Weighted Anderson clusters for the spin-(½, ½, 1, 1) Heisenberg ladder with alternating rungs

Each cell n ∈ ℤ has spins aₙ, bₙ, cₙ and dₙ of lengths ½, ½, 1 and 1 (ħ = 1), and

H = Σₙ [aₙ·cₙ + bₙ·dₙ + cₙ·aₙ₊₁ + dₙ·bₙ₊₁ + 0.5 aₙ·bₙ + 0.75 cₙ·dₙ].

Bound the ground-state energy per cell, e, by sharing each coupling among its copies in a finite cluster, equally and then optimally.

Gaps and percentage ranges come from the printed, rounded bounds, and the ranges are rounded outwards (lower ends down, upper ends up).

If the translates of K add up to H, then e is at least K's lowest level. All bounds are verified and rounded outwards. On the consecutive sites b₁, c₁, d₁, a₂, b₂, c₂ (written b₁…c₂), equal shares give

K = a₂·c₂ + b₁·d₁ + c₁·a₂ + d₁·b₂ + (1/2) a₂·b₂ + (3/4) c₁·d₁.

The sectors of K begin at −3.732 for total spin ½ (13 multiplets), −4.1751 for 3/2 (17), −2.591 for 5/2 (12), −0.190 for 7/2 (5) and 2.875 for 9/2 (1). So e ≥ −4.176.

On b₁…d₂, equal shares give

K = a₂·c₂ + (1/2) (b₁·d₁ + b₂·d₂ + a₂·b₂) + c₁·a₂ + d₁·b₂ + (3/8) (c₁·d₁ + c₂·d₂).

The lowest sectors of K begin at −4.1521 for total spin ½ (30 multiplets), −3.771 for 3/2 (42), −3.060 for 5/2 (34) and −2.046 for 7/2 (18). So e ≥ −4.153.

The lowest multiplet has ⟨b₁·d₁⟩ = −0.81 and ⟨b₂·d₂⟩ = −0.59; ⟨c₁·d₁⟩ = −1.28 and ⟨c₂·d₂⟩ = −1.63. To first order, moving part of a positive coupling to a copy with a higher mean raises the level. Optimizing and rounding gives

K = a₂·c₂ + 0.4 b₁·d₁ + 0.6 b₂·d₂ + c₁·a₂ + d₁·b₂ + 0.5 a₂·b₂ + 0.6 c₁·d₁ + 0.15 c₂·d₂.

The lowest sectors of K begin at −4.1041 for total spin ½, −3.851 for 3/2, −3.370 for 5/2 and −2.242 for 7/2. So e ≥ −4.105. This cluster's −4.104 in the table below uses the shares before rounding.

Matrix-product states of bond dimension χ give e ≤ −3.397 (χ = 2), −3.819 (χ = 4), −3.862 (χ = 8), −3.891 (χ = 16) and −3.893 (χ = 32 to 48). For 10 of the 20 clusters tried, picked by their results, the table has the lower bound with equal shares, that level's total spin, and the bound with optimized shares. A gap is the distance to −3.893 as a fraction of |e| ≈ 3.893.

cluster | spins | states | equal shares | total spin | gap | optimized | gap | time
a₁…b₂ | 6 | 144 | −4.514 | 0 | 16% | −4.514 | 16% | 0.02 s
b₁…c₂ | 6 | 216 | −4.176 | 3/2 | 7.3% | −4.176 | 7.3% | 0.01 s
d₁…a₃ | 6 | 216 | −4.176 | 3/2 | 7.3% | −4.176 | 7.3% | 0.02 s
c₁…d₂ | 6 | 324 | −4.224 | 0 | 8.5% | −4.224 | 8.5% | 0.02 s
b₁…d₂ | 7 | 648 | −4.153 | ½ | 6.7% | −4.104 | 5.4% | 0.07 s
a₁…d₂ | 8 | 1296 | −4.276 | 0 | 9.8% | −4.067 | 4.5% | 0.2 s
a₁…a₃ | 9 | 2592 | −4.163 | ½ | 6.9% | −4.026 | 3.4% | 0.2 s
c₁…c₃ | 9 | 3888 | −4.113 | 1 | 5.7% | −4.008 | 3.0% | 0.2 s
b₁…c₃ | 10 | 7776 | −4.053 | 3/2 | 4.1% | −3.979 | 2.2% | 0.4 s
a₁…c₃ | 11 | 15552 | −4.085 | 1 | 4.9% | −3.970 | 2.0% | 1 s

So −3.970 ≤ e ≤ −3.893. The lower bound comes from the row a₁…c₃, whose shares are listed below. The cluster a₁…b₂, which cuts c₀·a₁, d₀·b₁ on the left and a₂·c₂, b₂·d₂ on the right, leaves an optimized gap of 0.621, which is 2.2 times the 0.283 of b₁…c₂, which cuts a₁·c₁, d₀·b₁, a₁·b₁ on the left and b₂·d₂, c₂·a₃, c₂·d₂ on the right. On a₁…a₃ optimizing gains 0.137. With the rest kept equal, reweighting aₙ·cₙ, bₙ·dₙ and cₙ·aₙ₊₁ alone recovers 57% of the unrounded gain; aₙ·bₙ alone, 6%; cₙ·dₙ alone, 11% (separate gains need not add up).

On a₁…c₃, the rounded shares below, listed from left to right, prove e ≥ −3.970. At the optimum, some state of the lowest level gives all copies of a term one mean. The means are uncertified.

term | copies' means at equal shares | new shares | common mean at the optimum | trial state
aₙ·cₙ | −0.83, −0.57, −0.64 | 0.1, 0.61, 0.29 | −0.692 | −0.674
bₙ·dₙ | −0.87, −0.63 | 0.19, 0.81 | −0.702 | −0.674
cₙ·aₙ₊₁ | −0.76, −0.75 | 0.49, 0.51 | −0.691 | −0.674
dₙ·bₙ₊₁ | −0.69, −0.87 | 0.74, 0.26 | −0.702 | −0.674
aₙ·bₙ | −0.32, −0.26, −0.24 | −0.05, 0.46, 0.09 | −0.258 | −0.266
cₙ·dₙ | −1.28, −1.34 | 0.28, 0.47 | −1.405 | −1.418

The classical energy is −2.875, so fluctuations deepen it by 35.4 to 38.1%. Linear spin-wave theory gives −3.8138, above [−3.970, −3.893].

With coupling J on cₙ·dₙ, the cluster b₁…d₂ has these rounded best shares. The upper bounds use χ ≤ 16.

J | equal-share bound | shares of bₙ·dₙ | cₙ·dₙ | e ≥ | e ≤
0.375 | −3.635 | 0.25, 0.75 | 0.25, 0.125 | −3.571 | −3.384
1.125 | −4.719 | 0.6, 0.4 | 0.9, 0.225 | −4.669 | −4.443
1.5 | −5.316 | 0.75, 0.25 | 1.25, 0.25 | −5.256 | −5.027
2.25 | −6.571 | 1, 0 | 2, 0.25 | −6.487 | −6.258